A waveguide of width 2 with one bulge

x | 0 | 6 | 10 | 12 | 16 | 18
ceiling | 2 | 0 | −1 | 2 | 0 | 0
floor | 0 | −1 | −2 | −1 | −3 | −2

Two hard walls run straight between these heights, and level beyond them. Bound the eigenvalues λₙ of −∇² below the continuum.

Bounds are rounded outwards (lower ones down, upper ones up), and all levels with the potential V are rounded down. Gaps and percentages come from the printed numbers.

The continuum's edge is π²/4 = 2.467401. A cross-section of width w costs at least V = π²/w², so the lowest level of −f″ + Vf is a lower bound. Trial states f(x) times the local transverse ground state instead see W = V + (π²(a² + ab + b²)/3 + (a − b)²/4)/w², where a and b are the floor's and ceiling's slopes. So every level of −f″ + Wf is an upper bound (Born–Huang).

x | w | a, b | Ww²
0 to 6 | 2 to 1 | −1/6, −1/3 | 115π²/108 + 1/144 = 10.52
6 to 10 | 1 | −1/4, −1/4 | 17π²/16 = 10.49
10 to 12 | 1 to 3 | 1/2, 3/2 | 25π²/12 + 1/4 = 20.81
12 to 16 | 3 | −1/2, −1/2 | 5π²/4 = 12.34
16 to 18 | 3 to 2 | 1/2, 0 | 13π²/12 + 1/16 = 10.75

At the energy edge − κ², the solution that decays on the left starts with f′/f = κ. By Sturm, a level lies lower exactly if f has a node or ends with f′/f < −κ. In unit steps, integrate with each step's least V at κ = 1.2, and with its largest W at κ = 0.9. The integration carries unrounded values.

to x | w there | least V | f′/f | largest W | f′/f
1 | 11/6 | 2.467 | 1.200 | 3.129 | 1.182
2 | 5/3 | 2.936 | 1.369 | 3.786 | 1.442
3 | 3/2 | 3.553 | 1.579 | 4.674 | 1.727
4 | 4/3 | 4.386 | 1.826 | 5.915 | 2.058
5 | 7/6 | 5.552 | 2.122 | 7.726 | 2.460
6 | 1 | 7.251 | 2.492 | 10.516 | 2.975
7 | 1 | 9.870 | 2.972 | 10.486 | 2.971
8 | 1 | 9.870 | 2.974 | 10.486 | 2.971
9 | 1 | 9.870 | 2.974 | 10.486 | 2.971
10 | 1 | 9.870 | 2.974 | 10.486 | 2.971
11 | 2 | 2.467 | 1.296 | 20.812 | 4.4
12 | 3 | 1.097 | 0.602 | 5.203 | 1.918
13 | 3 | 1.097 | 0.421 | 1.371 | 0.512
14 | 3 | 1.097 | 0.346 | 1.371 | 0.124
15 | 3 | 1.097 | 0.309 | 1.371 | −0.170
16 | 3 | 1.097 | 0.289 | 1.371 | −0.601
17 | 5/2 | 1.097 | 0.278 | 1.721 | −1.309
18 | 2 | 1.579 | 0.604 | 2.689 | −52.4

The first ends above −1.2 with no node, so no level is below 1.027. The second ends below −0.9, so λ₁ ≤ 1.658. These and finer steps give these levels, where with V only the first is a bound:

step | levels with V | with W
1 | 1.247, 1.679, 2.303 | 1.648, 2.362
1/4 | 1.279, 1.789, 2.4427 | 1.591, 2.195
1/32 | 1.290, 1.826, 2.467208 | 1.577, 2.155

Cutting off a lead 1.5 widths down with a Robin wall of coefficient κ leaves a tail that costs at least its threshold minus κ². So λₙ is at least the smaller of that and the cut region's n-th level, which finite elements bound by Lehmann–Goerisch. The same functions, with tails that decay at the rate κ, give upper bounds. Binding is the edge minus the upper bound.

n | κ | lower | upper | binding/edge | gap/binding
1 | 0.9763 | 1.51390 | 1.51392 | 38.6% | 0.0021%
2 | 0.6857 | 1.99703 | 1.99705 | 19.1% | 0.0043%

Neumann cuts at x = 0 and 18 leave level 3 at or above 2.675, so exactly two levels lie below the edge. Of the binding energies of the first two, in steps of 1/32, V gives 123% and 136%, and W gives 93% and 66%. The stepped V also has one spurious level.